Interstitial ordering on the simple cubic lattice, with V₁, V₂, V₃ and Y

The infinite simple cubic lattice consists of the integer points (x, y, z), with metric R² = x² + y² + z². Each site has an occupation n = 0 or 1, and H = Σ V nᵢnⱼ + Σ Y nᵢnⱼnₖnₗ, counting each pair once, with couplings labelled by symmetry class. The particles model guest atoms in the tetrahedral holes of an fcc metal, ignoring any lower symmetry of the host. Y acts on every image of the square (0,0,0), (1,0,0), (0,1,0), (1,1,0) (3 per site).

class | R² | example | pairs per site
1 | 1 | (0,0,0) to (1,0,0) | 3
2 | 2 | (0,0,0) to (1,1,0) | 6
3 | 3 | (0,0,0) to (1,1,1) | 4

Bound the least energy per site E₀ at each filling θ from 0 to 1, for (V₁, V₂, V₃, Y) = (8, 4, −2, 1), (20, 3, 6, −6), (10, 1, 1, 1), (6, 3, 2, −1) and (12, 9, 2, −5).

With spatial averages θ = ⟨n⟩, P = ⟨nᵢnⱼ⟩ and U = ⟨nᵢnⱼnₖnₗ⟩, the energy per site is E = 3V₁P₁ + 6V₂P₂ + 4V₃P₃ + 3YU. An inequality that holds in every state of a small cluster can be averaged over all the cluster's symmetry images. That makes it a linear constraint on these moments in any configuration, periodic or not. Below, a, b, c, … are the values on a cluster's sites, in order, and brackets give the classes of their pairs. Coexisting domains of two structures attain the chord between their points (θ, E). Kanamori's method proves a chord to be E₀ by writing E minus the chord as a sum of nonnegative terms.

For (8, 4, −2, 1), E = 24P₁ + 24P₂ − 8P₃ + 3U. A search of periodic cells suggests these structures, with moments (θ, P₁, P₂, P₃, U):
I: the empty lattice; (0, 0, 0, 0, 0); E = 0
II: particles only at (0,0,0), with periods (1,1,1), (1,−1,1), (−1,1,1) (4-site cell); (1/4, 0, 0, 1/4, 0); E = −2
III: particles only where y + z ≡ 0 mod 2 (2-site cell); (1/2, 1/6, 1/6, 1/2, 0); E = 4
IV: vacancies only at (0,0,0), with periods (1,1,1), (1,−1,1), (−1,1,1) (4-site cell); (3/4, 1/2, 1/2, 3/4, 0); E = 18
V: the full lattice; (1, 1, 1, 1, 1); E = 43

On the right triangle a (0,0,0), b (1,1,0), c (0,0,1) [ac in class 1; ab in 2; bc in 3], the integer N = a+b−c has ⟨N⟩ = θ and ⟨N²⟩ = 3θ − 2P₁ + 2P₂ − 2P₃, so N(N−1) ≥ 0 gives L₁ = θ − P₁ + P₂ − P₃ ≥ 0.
Chord I–II is exact, as E + 8θ = 8L₁ + 32P₁ + 16P₂ + 3U ≥ 0.
On the square a (0,0,0), b (1,0,0), c (0,1,0), d (1,1,0) [ab, ac, bd, cd in 1; ad, bc in 2], N = a+b+c+d has ⟨N⟩ = 4θ and ⟨N²⟩ = 4θ + 8P₁ + 4P₂, so (N−1)(N−2) ≥ 0 gives L₂ = 1 − 4θ + 4P₁ + 2P₂ ≥ 0.
Chord II–III is exact, as E − (24θ − 8) = 8L₁ + 8L₂ + 3U ≥ 0.
On the sites of L₂, N = a+b+c+d has ⟨N⟩ = 4θ and ⟨N²⟩ = 4θ + 8P₁ + 4P₂, so (N−2)(N−3) ≥ 0 gives L₃ = 3 − 8θ + 4P₁ + 2P₂ ≥ 0.
Chord III–IV is exact, as E − (56θ − 24) = 8L₁ + 8L₃ + 3U ≥ 0.
On (0,0,0), (1,1,0) [in class 2], L₄ = ⟨(1−a)(1−b)⟩ = 1 − 2θ + P₂ ≥ 0.
On (0,0,0), (1,0,0) [in class 1], L₅ = ⟨(1−a)(1−b)⟩ = 1 − 2θ + P₁ ≥ 0.
On the square a (0,0,0), b (1,0,0), c (0,1,0), d (1,1,0), add these lines, whose means follow the arrows:
  2(a + b + c + d) → 8θ
  −(ab + ac + bd + cd) → −4P₁
  −4(ad + bc) → −8P₂
  4abcd → 4U
Over 2⁴ states the least sum is 0, so L₆ = 2θ − P₁ − 2P₂ + U ≥ 0.
Chord IV–V is exact, as E − (100θ − 57) = 8L₁ + 22L₄ + 35L₅ + 3L₆ ≥ 0.

So at chemical potential μ the ground state has θ = 1/4 for −8 < μ < 24, θ = 1/2 for 24 < μ < 56 and θ = 3/4 for 56 < μ < 100. A linear program at fixed θ also bounds E₀, starting from the range that the one-site moment leaves each term alone (Fréchet's inequalities). The table gives its bound at the θ of II, III and IV as larger clusters are admitted, and the worst gap there, relative to the 99/16 by which III beats a random arrangement with the same θ, which has E = 163/16.

θ | 1/4 | 1/2 | 3/4 | gap
each term alone (Fréchet) | −2 | −4 | 18 | 129%
plus L on ≤ 3 sites | −2 | −4 | 18 | 129%
plus L on ≤ 4 sites | −2 | 4 | 18 | 0

For (20, 3, 6, −6), E = 60P₁ + 18P₂ + 24P₃ − 18U. The candidates are:
I: θ = 0, E = 0
VI: particles only at (0,0,0), with periods (2,0,0), (0,2,0), (0,0,2) (8-site cell); (1/8, 0, 0, 0, 0); E = 0
VII: particles only where 2x + 2y + z ≡ 0 mod 4 (4-site cell); (1/4, 0, 1/12, 0, 0); E = 3/2
VIII: particles only at (0,0,0), (1,1,0), (1,0,1), with periods (2,0,0), (0,2,0), (0,0,2) (8-site cell); (3/8, 0, 1/4, 0, 0); E = 9/2
IX: particles only where x + y + z ≡ 0 mod 2 (2-site cell); (1/2, 0, 1/2, 0, 0); E = 9
V: θ = 1, E = 84

On the sites of L₆, add:
  ab + ac + bd + cd → 4P₁
  −4abcd → −4U
Over 2⁴ states the least sum is 0, so L₇ = P₁ − U ≥ 0.
Chord I–VI is exact, as E = 18L₇ + 42P₁ + 18P₂ + 24P₃ ≥ 0.
On the cube a (0,0,0), b (1,0,0), c (0,1,0), d (1,1,0), e (0,0,1), f (1,0,1), g (0,1,1), k (1,1,1) [ab, ac, ae, bd, bf, cd, cg, dk, ef, eg, fk, gk in 1; ad, af, ag, bc, be, bk, ce, ck, df, dg, ek, fg in 2; ak, bg, cf, de in 3], N = a+b+c+d+e+f+g+k has ⟨N⟩ = 8θ and ⟨N²⟩ = 8θ + 24P₁ + 24P₂ + 8P₃, so (N−1)(N−2) ≥ 0 gives L₈ = 1 − 8θ + 12P₁ + 12P₂ + 4P₃ ≥ 0.
Chord VI–VII is exact, as E − (12θ − 3/2) = 18L₇ + (3/2)L₈ + 24P₁ + 18P₃ ≥ 0.
On the sites of L₈, N = a+b+c+d+e+f+g+k has ⟨N⟩ = 8θ and ⟨N²⟩ = 8θ + 24P₁ + 24P₂ + 8P₃, so (N−2)(N−3) ≥ 0 gives L₉ = 3 − 16θ + 12P₁ + 12P₂ + 4P₃ ≥ 0.
Chord VII–VIII is exact, as E − (24θ − 9/2) = 18L₇ + (3/2)L₉ + 24P₁ + 18P₃ ≥ 0.
Chord VIII–IX is exact, as E − (36θ − 9) = 9L₂ + 18L₇ + 6P₁ + 24P₃ ≥ 0.
On (0,0,0), (1,1,1) [in class 3], L₁₀ = ⟨(1−a)(1−b)⟩ = 1 − 2θ + P₃ ≥ 0.
On the square a (0,0,0), b (1,0,0), c (0,1,0), d (1,1,0) [ab, ac, bd, cd in 1; ad, bc in 2; abcd in U], L₁₁ = ⟨a(1−b)(1−c)(1−d) + (1−a)(1−c)(1−d) + (1−a)(1−b)(1−d) + (1−a)(1−b)(1−c)⟩ = 3 − 8θ + 4P₁ + 2P₂ − U ≥ 0.
Chord IX–V is exact, as E − (150θ − 66) = 15L₅ + 9L₇ + 24L₁₀ + 9L₁₁ ≥ 0.
So θ = 1/8 for 0 < μ < 12, θ = 1/4 for 12 < μ < 24, θ = 3/8 for 24 < μ < 36 and θ = 1/2 for 36 < μ < 150. At θ = 1/2 the linear program's bound, with Fréchet's inequalities always kept, drops from 9 to 15/2 without L₇. No other single L matters there.

For (10, 1, 1, 1), E = 30P₁ + 6P₂ + 4P₃ + 3U. The candidates are:
I: θ = 0, E = 0
VI: θ = 1/8, E = 0
VII: θ = 1/4, E = 1/2
VIII: θ = 3/8, E = 3/2
IX: θ = 1/2, E = 3
X: vacancies only at (0,0,0), (1,1,0), (1,0,1), with periods (2,0,0), (0,2,0), (0,0,2) (8-site cell); (5/8, 1/4, 1/2, 1/4, 0); E = 23/2
IV: θ = 3/4, E = 21
XI: vacancies only at (0,0,0), with periods (2,0,0), (0,2,0), (0,0,2) (8-site cell); (7/8, 3/4, 3/4, 3/4, 1/2); E = 63/2
V: θ = 1, E = 43

Chord I–VI is exact, as E = 30P₁ + 6P₂ + 4P₃ + 3U ≥ 0.
Chord VI–VII is exact, as E − (4θ − 1/2) = (1/2)L₈ + 24P₁ + 2P₃ + 3U ≥ 0.
Chord VII–VIII is exact, as E − (8θ − 3/2) = (1/2)L₉ + 24P₁ + 2P₃ + 3U ≥ 0.
Chord VIII–IX is exact, as E − (12θ − 3) = 3L₂ + 18P₁ + 4P₃ + 3U ≥ 0.
Chord IX–X is exact, as E − (68θ − 31) = 6L₃ + 9L₅ + 3L₆ + 4L₁₀ ≥ 0.
On the sites of L₈, N = a+b+c+d+e+f+g+k has ⟨N⟩ = 8θ and ⟨N²⟩ = 8θ + 24P₁ + 24P₂ + 8P₃, so (N−5)(N−6) ≥ 0 gives L₁₂ = 15 − 40θ + 12P₁ + 12P₂ + 4P₃ ≥ 0.
Chord X–IV is exact, as E − (76θ − 36) = 21L₅ + 3L₆ + L₁₂ ≥ 0.
On the sites of L₈, N = a+b+c+d+e+f+g+k has ⟨N⟩ = 8θ and ⟨N²⟩ = 8θ + 24P₁ + 24P₂ + 8P₃, so (N−6)(N−7) ≥ 0 gives L₁₃ = 21 − 48θ + 12P₁ + 12P₂ + 4P₃ ≥ 0.
Chord IV–XI is exact, as E − (84θ − 42) = 21L₅ + 3L₆ + L₁₃ ≥ 0.
Chord XI–V is exact, as E − (92θ − 49) = 12L₄ + 33L₅ + 3L₆ + 4L₁₀ ≥ 0.
So θ = 1/8 for 0 < μ < 4, θ = 1/4 for 4 < μ < 8, θ = 3/8 for 8 < μ < 12, θ = 1/2 for 12 < μ < 68, θ = 5/8 for 68 < μ < 76, θ = 3/4 for 76 < μ < 84 and θ = 7/8 for 84 < μ < 92.

For (6, 3, 2, −1), E = 18P₁ + 18P₂ + 8P₃ − 3U. The candidates are:
I: θ = 0, E = 0
VI: θ = 1/8, E = 0
VII: θ = 1/4, E = 3/2
VIII: θ = 3/8, E = 9/2
XII: particles only where z ≡ 0 mod 2 (2-site cell); (1/2, 1/3, 1/6, 0, 1/6); E = 17/2
XIII: vacancies only at (0,0,0), (0,1,0), (0,0,1), with periods (2,0,0), (0,2,0), (0,0,2) (8-site cell); (5/8, 5/12, 1/3, 1/4, 1/6); E = 15
XIV: vacancies only at (0,0,0), with periods (1,0,0), (0,2,0), (0,0,2) (4-site cell); (3/4, 7/12, 1/2, 1/2, 1/3); E = 45/2
XI: θ = 7/8, E = 63/2
V: θ = 1, E = 41

Chord I–VI is exact, as E = 3L₇ + 15P₁ + 18P₂ + 8P₃ ≥ 0.
On the cube a (0,0,0), b (1,0,0), c (0,1,0), d (1,1,0), e (0,0,1), f (1,0,1), g (0,1,1), k (1,1,1), add:
  −(a + b + c + d + e + f + g + k) → −8θ
  ab + ac + ae + bd + bf + cd + cg + dk + ef + eg + fk + gk → 12P₁
  ad + af + ag + bc + be + bk + ce + ck + df + dg + ek + fg → 12P₂
  ak + bg + cf + de → 4P₃
  −3(abcd + abef + aceg + bdfk + cdgk + efgk) → −18U
Over 2⁸ states the least sum is −1, so L₁₄ = 1 − 8θ + 12P₁ + 12P₂ + 4P₃ − 18U ≥ 0.
Chord VI–VII is exact, as E − (12θ − 3/2) = (4/3)L₈ + (1/6)L₁₄ + 2P₃ ≥ 0.
On the sites of L₁₄, add:
  −2(a + b + c + d + e + f + g + k) → −16θ
  ab + ac + ae + bd + bf + cd + cg + dk + ef + eg + fk + gk → 12P₁
  ad + af + ag + bc + be + bk + ce + ck + df + dg + ek + fg → 12P₂
  ak + bg + cf + de → 4P₃
  −(abcd + abef + aceg + bdfk + cdgk + efgk) → −6U
Over 2⁸ states the least sum is −3, so L₁₅ = 3 − 16θ + 12P₁ + 12P₂ + 4P₃ − 6U ≥ 0.
Chord VII–VIII is exact, as E − (24θ − 9/2) = L₉ + (1/2)L₁₅ + 2P₃ ≥ 0.
On the octahedron a (0,0,0), b (0,1,0), c (1,1,0), d (0,0,1), e (1,0,1), f (1,1,1) [ab, ad, bc, cf, de, ef in 1; ac, ae, bd, bf, ce, df in 2; af, be, cd in 3], N = a+b+c+d+e+f has ⟨N⟩ = 6θ and ⟨N²⟩ = 6θ + 12P₁ + 12P₂ + 6P₃, so (N−2)(N−3) ≥ 0 gives L₁₆ = 1 − 4θ + 2P₁ + 2P₂ + P₃ ≥ 0.
Chord VIII–XII is exact, as E − (32θ − 15/2) = (1/2)L₁₅ + 6L₁₆ ≥ 0.
On the regular tetrahedron a (0,0,0), b (1,1,0), c (1,0,1), d (0,1,1) [all pairs in class 2], N = a+b+c+d has ⟨N⟩ = 4θ and ⟨N²⟩ = 4θ + 12P₂, so (N−2)(N−3) ≥ 0 gives L₁₇ = 3 − 8θ + 6P₂ ≥ 0.
On the sites of L₁₆, N = a+b+c+d+e+f has ⟨N⟩ = 6θ and ⟨N²⟩ = 6θ + 12P₁ + 12P₂ + 6P₃, so (N−3)(N−4) ≥ 0 gives L₁₈ = 2 − 6θ + 2P₁ + 2P₂ + P₃ ≥ 0.
On the sites of L₁₄, add:
  −12(a + b + c + d + e + f + g + k) → −96θ
  4(ab + ac + ae + bd + bf + cd + cg + dk + ef + eg + fk + gk) → 48P₁
  3(ad + af + ag + bc + be + bk + ce + ck + df + dg + ek + fg) → 36P₂
  2(ak + bg + cf + de) → 8P₃
  −4(abcd + abef + aceg + bdfk + cdgk + efgk) → −24U
Over 2⁸ states the least sum is −30, so L₁₉ = 15 − 48θ + 24P₁ + 18P₂ + 4P₃ − 12U ≥ 0.
Chord XII–XIII is exact, as E − (52θ − 35/2) = L₁₀ + (1/4)L₁₇ + 6L₁₈ + (1/4)L₁₉ ≥ 0.
Chord XIII–XIV is exact, as E − (60θ − 45/2) = 3L₁₀ + L₁₂ + (1/4)L₁₇ + (1/4)L₁₉ ≥ 0.
Chord XIV–XI is exact, as E − (72θ − 63/2) = 6L₄ + 6L₁₀ + 3L₁₁ + (1/2)L₁₃ ≥ 0.
Chord XI–V is exact, as E − (76θ − 35) = 12L₄ + 6L₅ + 8L₁₀ + 3L₁₁ ≥ 0.
So θ = 1/8 for 0 < μ < 12, θ = 1/4 for 12 < μ < 24, θ = 3/8 for 24 < μ < 32, θ = 1/2 for 32 < μ < 52, θ = 5/8 for 52 < μ < 60, θ = 3/4 for 60 < μ < 72 and θ = 7/8 for 72 < μ < 76.

For (12, 9, 2, −5), E = 36P₁ + 54P₂ + 8P₃ − 15U. The candidates are:
I: θ = 0, E = 0
VI: θ = 1/8, E = 0
II: θ = 1/4, E = 2
XV: particles only at (0,0,0), (1,1,0), (0,0,1), with periods (2,0,0), (0,2,0), (0,0,2) (8-site cell); (3/8, 1/12, 1/12, 1/4, 0); E = 19/2
XII: θ = 1/2, E = 37/2
XIII: θ = 5/8, E = 65/2
XIV: θ = 3/4, E = 47
V: θ = 1, E = 83

Chord I–VI is exact, as E = 15L₇ + 21P₁ + 54P₂ + 8P₃ ≥ 0.
Chord VI–II is exact, as E − (16θ − 2) = 12L₇ + (11/6)L₈ + (1/6)L₁₄ + 30P₂ ≥ 0.
On the sites of L₁₇, N = a+b+c+d has ⟨N⟩ = 4θ and ⟨N²⟩ = 4θ + 12P₂, so (N−1)(N−2) ≥ 0 gives L₂₀ = 1 − 4θ + 6P₂ ≥ 0.
On a (0,0,0), b (1,0,0), c (0,1,0), d (1,1,0), e (0,0,1), f (1,0,1), g (0,1,1), add:
  −(a + b + c + e) → −4θ
  ab + ac + ae → 3P₁
  bc + be + ce → 3P₂
  −(abcd + abef + aceg) → −3U
Over 2⁷ states the least sum is −1, so L₂₁ = 1 − 4θ + 3P₁ + 3P₂ − 3U ≥ 0.
Chord II–XV is exact, as E − (60θ − 13) = (3/2)L₉ + (1/2)L₁₅ + 3L₂₀ + 4L₂₁ ≥ 0.
On the sites of L₈, N = a+b+c+d+e+f+g+k has ⟨N⟩ = 8θ and ⟨N²⟩ = 8θ + 24P₁ + 24P₂ + 8P₃, so (N−3)(N−4) ≥ 0 gives L₂₂ = 3 − 12θ + 6P₁ + 6P₂ + 2P₃ ≥ 0.
Chord XV–XII is exact, as E − (72θ − 35/2) = (1/2)L₁₅ + 3L₂₀ + 4L₂₁ + 3L₂₂ ≥ 0.
Chord XII–XIII is exact, as E − (112θ − 75/2) = (17/4)L₁₇ + 3L₁₈ + (5/4)L₁₉ ≥ 0.
Chord XIII–XIV is exact, as E − (116θ − 40) = L₁₀ + (1/2)L₁₂ + (17/4)L₁₇ + (5/4)L₁₉ ≥ 0.
On the tetrahedron a (0,0,0), b (1,0,0), c (0,1,0), d (0,0,1) [ab, ac, ad in 1; bc, bd, cd in 2], N = b+c+d−a has ⟨N⟩ = 2θ and ⟨N²⟩ = 4θ − 6P₁ + 6P₂, so (N−1)(N−2) ≥ 0 gives L₂₃ = 1 − θ − 3P₁ + 3P₂ ≥ 0.
Chord XIV–V is exact, as E − (144θ − 61) = 8L₁₀ + 15L₁₁ + 8L₂₃ ≥ 0.
So θ = 1/8 for 0 < μ < 16, θ = 1/4 for 16 < μ < 60, θ = 3/8 for 60 < μ < 72, θ = 1/2 for 72 < μ < 112, θ = 5/8 for 112 < μ < 116 and θ = 3/4 for 116 < μ < 144.

The searches whose results were kept took 1 s.